Density-matrix bounds for vinylsilylene (H₂CCHSiH) as the Si–C1 bond stretches, (6e, 6o)

The model geometry is planar Cs, with these bond lengths in Å: Si–C1 1.89; C1–C2 1.35; Si–H1 1.53; C1–H2 1.09; C2–H3 1.09; C2–H4 1.09. Angles: Si–C1–C2 118°, H2–C1–C2 118°, H3–C2–C1 121°, H4–C2–C1 123°, H1–Si–C1 96°. Dihedrals: Si–C1–C2–H3 0°, H1–Si–C1–C2 180°. From there Si–C1 is set to r = 1.89, 2.3, 2.7, 3.2, 3.8 and 4.7 Å, the pieces moving rigidly. At each point H is the Coulomb Hamiltonian of 6 electrons in the 6 natural orbitals of a ¹A′ CASSCF/cc-pVDZ solution, with 12 inner orbitals (11 a′, 1 a″) kept full. This finite model is defined by its integrals in double precision, and its lower bounds say nothing about the continuum.

Orbitals at 1.89 Å (Cs labels; main atomic weights):
1 (a′): σ(Si–C1); C1 2p 42%, Si 3p 24%, C1 2s 18%
2 (a′): on Si; Si 3s 54%, Si 3p 43%
3 (a″): π(C1–C2); C1 2p 49%, C2 2p 45%
4 (a″): mixed π; Si 3p 44%, C2 2p 37%
5 (a″): π*(Si–C1, C1–C2); Si 3p 39%, C1 2p 35%
6 (a′): σ*(Si–C1); Si 3p 47%, C1 2p 21%

E(r) is H's lowest singlet eigenvalue, in millihartree (mEh) from −366.915 hartree. The correlation energy will mean its depth below the restricted Hartree–Fock solution of H that is reached from Φ, the closed-shell determinant of these orbitals with most weight in that state. How do the lower bounds hold up along this path, and do MP2 or coupled cluster fall below them?

Energy bounds are rounded outwards (lower ones down, upper ones up), and MP2, CCSD and CCSD(T) energies towards E. The bounds' gaps, and the percentages that follow, come from the printed numbers.

⟨H⟩ is linear in the one- and two-electron density matrices (the moments), so its minimum under conditions that every state obeys is a lower bound, here certified in interval arithmetic. The minimizing moments are called the optimum. With annihilators a, occupations n = a†a and their total N, ⟨B†B⟩ ≥ 0 for any linear combination B of monomials aa (D), a†a† (Q) or a†a (G). For aaa (T1) or a†aa (T2), the three-electron terms cancel in ⟨B†B + BB†⟩ ≥ 0. The moments are spin-invariant, and obey the sum rules ⟨X(N − 6)⟩ = ⟨XS_z⟩ = 0 for X = 1 or a†a.

Full CI gives the trial state Ψ (¹A′), which is numerically exact, so the gaps below are the lower bounds' own slack.
r | natural occupations | weight of Φ | correlation energy | E ≤
1.89 Å | 1.98 1.92 1.92 0.09 0.07 0.02 | 0.91 | 65.3 | −65.658
2.3 Å | 1.96 1.92 1.91 0.09 0.08 0.05 | 0.90 | 75.3 | −42.096
2.7 Å | 1.93 1.91 1.88 0.12 0.09 0.07 | 0.87 | 88.3 | −2.970
3.2 Å | 1.93 1.90 1.70 0.29 0.10 0.07 | 0.78 | 112 | 32.596
3.8 Å | 1.94 1.89 1.41 0.59 0.11 0.07 | 0.64 | 151 | 51.125
4.7 Å | 1.94 1.89 1.14 0.86 0.11 0.06 | 0.52 | 200 | 57.004

Lower bounds, with each gap as a share of the correlation energy:
r | DQ | DQG | DQG+T1 | DQG+T1+T2
1.89 Å | −264.1 (304%) | −72.75 (11%) | −66.877 (1.9%) | −65.798 (0.21%)
2.3 Å | −546 (669%) | −49.06 (9.2%) | −43.282 (1.6%) | −42.312 (0.29%)
2.7 Å | −716 (808%) | −9.62 (7.5%) | −4.151 (1.3%) | −3.242 (0.31%)
3.2 Å | −841 (780%) | 26.40 (5.5%) | 31.613 (0.88%) | 32.405 (0.17%)
3.8 Å | −944 (659%) | 45.54 (3.7%) | 50.552 (0.38%) | 51.060 (0.043%)
4.7 Å | −1060 (559%) | 51.85 (2.6%) | 56.856 (0.074%) | 56.993 (0.0055%)
mean seconds | 0.07 | 0.1 | 0.3 | 1.1

Next is the DQG optimum, uncertified. An eigenvalue is the least value of a condition's mean square over B with coefficients of norm 1 (– if above −10⁻⁵).
r | DQG gap | largest difference from Ψ's occupations | T1 eigenvalue | T2 eigenvalue | gap closed by T1
1.89 Å | 7.092 | 0.0072 | −0.0098 | −0.016 | 83%
2.3 Å | 6.964 | 0.0087 | −0.011 | −0.017 | 83%
2.7 Å | 6.65 | 0.011 | −0.014 | −0.020 | 82%
3.2 Å | 6.196 | 0.013 | −0.020 | −0.028 | 84%
3.8 Å | 5.585 | 0.017 | −0.026 | −0.035 | 90%
4.7 Å | 5.154 | 0.015 | −0.030 | −0.039 | 97%

At 1.89 Å, where the DQG gap is largest in mEh, Ψ has the leading weights |222000⟩ 0.912, |202110⟩ 0.018, |220200⟩ 0.017 (digits are occupations of that point's natural orbitals, in order). The DQG optimum violates T2, for example on orbitals 1 [σ(Si–C1)], 5 [π*(Si–C1, C1–C2)] and 6 [σ*(Si–C1)]. Take B₁ = a†₅↑a₆↑a₁↑ and B₂ = a†₅↓a₆↑a₁↓ (braces are anticommutators).
rounded mean of | Ψ | DQG
{B₁†, B₁} = n₁↑(1−n₅↑)n₆↑ + (1−n₁↑)n₅↑(1−n₆↑) = n₅↑ − n₁↑n₅↑ + n₁↑n₆↑ − n₅↑n₆↑ | 0.0021 | −0.0002
{B₂†, B₂} = n₁↓(1−n₅↓)n₆↑ + (1−n₁↓)n₅↓(1−n₆↑) | 0.0027 | −0.0003
{B₁†, B₂} = −[n₆↑ + (1−n₆↑)]a†₁↑a†₅↓a₅↑a₁↓ = −a†₁↑a†₅↓a₅↑a₁↓ | −0.0007 | −0.0028
The last column's −0.0003 for B₂ is already impossible, and the cross term makes it worse. For B = B₁ + B₂, ⟨B†B + BB†⟩ = −0.0002 − 0.0003 − 2×0.0028 = −0.0061, against 0.0034 in Ψ. Alone, this 2×2 block gives E ≥ −72.61, closing 2.0% of the gap.

That optimum also violates T1, for example on orbitals 1 [σ(Si–C1)], 2 [on Si] and 6 [σ*(Si–C1)]. For B = a₆↑a₂↑a₁↑, {B†, B} = n₁↑n₂↑n₆↑ + (1−n₁↑)(1−n₂↑)(1−n₆↑) = 1 − n₁↑ − n₂↑ − n₆↑ + n₁↑n₂↑ + n₁↑n₆↑ + n₂↑n₆↑ has the rounded mean 0.000 in Ψ, but −0.002 in that optimum. Alone, this inequality gives E ≥ −72.65, closing 1.4% of the gap.

At 4.7 Å, Ψ has the leading weights |222000⟩ 0.516, |220200⟩ 0.389, |202020⟩ 0.025. The DQG optimum violates T2, for example on orbitals 1 [on Si], 3 [σ(Si–C1)] and 4 [σ*(Si–C1)]. Take B₁ = a†₁↓a₄↓a₁↑ and B₂ = a†₁↓a₃↓a₁↑.
rounded mean of | Ψ | DQG
{B₁†, B₁} = n₁↑(1−n₁↓)n₄↓ + (1−n₁↑)n₁↓(1−n₄↓) = n₁↓ − n₁↑n₁↓ + n₁↑n₄↓ − n₁↓n₄↓ | 0.000 | 0.000
{B₂†, B₂} = n₁↑(1−n₁↓)n₃↓ + (1−n₁↑)n₁↓(1−n₃↓) | 0.000 | 0.000
{B₁†, B₂} = [n₁↑(1−n₁↓) − (1−n₁↑)n₁↓]a†₄↓a₃↓ = (n₁↑ − n₁↓)a†₄↓a₃↓ | 0.000 | 0.012
In the last column B₁ has a mean square of about zero, which by Cauchy–Schwarz leaves no room for such a cross term. For B = B₁ − B₂, ⟨B†B + BB†⟩ = 0.000 + 0.000 − 2×0.012 = −0.024, against 0.000 in Ψ. Alone, this 2×2 block, the better of two tried, gives E ≥ 53.48, closing 32% of the gap.

MP2, CCSD (iterated from the CISD amplitudes) and CCSD(T) are floating-point values for the same H, on the restricted Hartree–Fock solution that Φ relaxes to. A value below a lower bound is marked with the first rung that shows it. Unmarked values lie above E.
r | HOMO–LUMO gap (hartree) | MP2 | CCSD | CCSD(T)
1.89 Å | 0.47 | −39.6 | −65.15 | −65.460
2.3 Å | 0.48 | −11.4 | −41.59 | −41.86
2.7 Å | 0.44 | 34.1 | −2.46 | −2.71
3.2 Å | 0.34 | 82.4 | 32.90 | 32.629
3.8 Å | 0.23 | 118.1 | 50.72 < DQG+T1+T2 | 50.16 < DQG+T1
4.7 Å | 0.15 | 126.3 | 55.61 < DQG+T1 | 54.2 < DQG+T1
CCSD is below this H's exact energy at 3.8 Å and 4.7 Å, at 4.7 Å by at least 56.993 − 55.61 = 1.383 mEh (0.69% of the correlation energy). CCSD(T) is below this H's exact energy at 3.8 Å and 4.7 Å, at 4.7 Å by at least 56.993 − 54.2 = 2.793 mEh (1.4% of the correlation energy).

One point's lower bound and another's upper bound enclose E(4.7 Å) − E(1.89 Å), which the trial energies put at 122.662.
conditions | at least | at most | width over that
DQG | 51.85 − (−65.658) = 117.508 | 57.004 − (−72.75) = 129.754 | 10%
DQG+T1 | 56.856 − (−65.658) = 122.514 | 57.004 − (−66.877) = 123.881 | 1.1%
DQG+T1+T2 | 56.993 − (−65.658) = 122.651 | 57.004 − (−65.798) = 122.802 | 0.12%
DQG proves that 1.89 Å is the lowest of these points in this orbital space, whereas DQ cannot rule out 2.3 Å, 2.7 Å, 3.2 Å, 3.8 Å or 4.7 Å.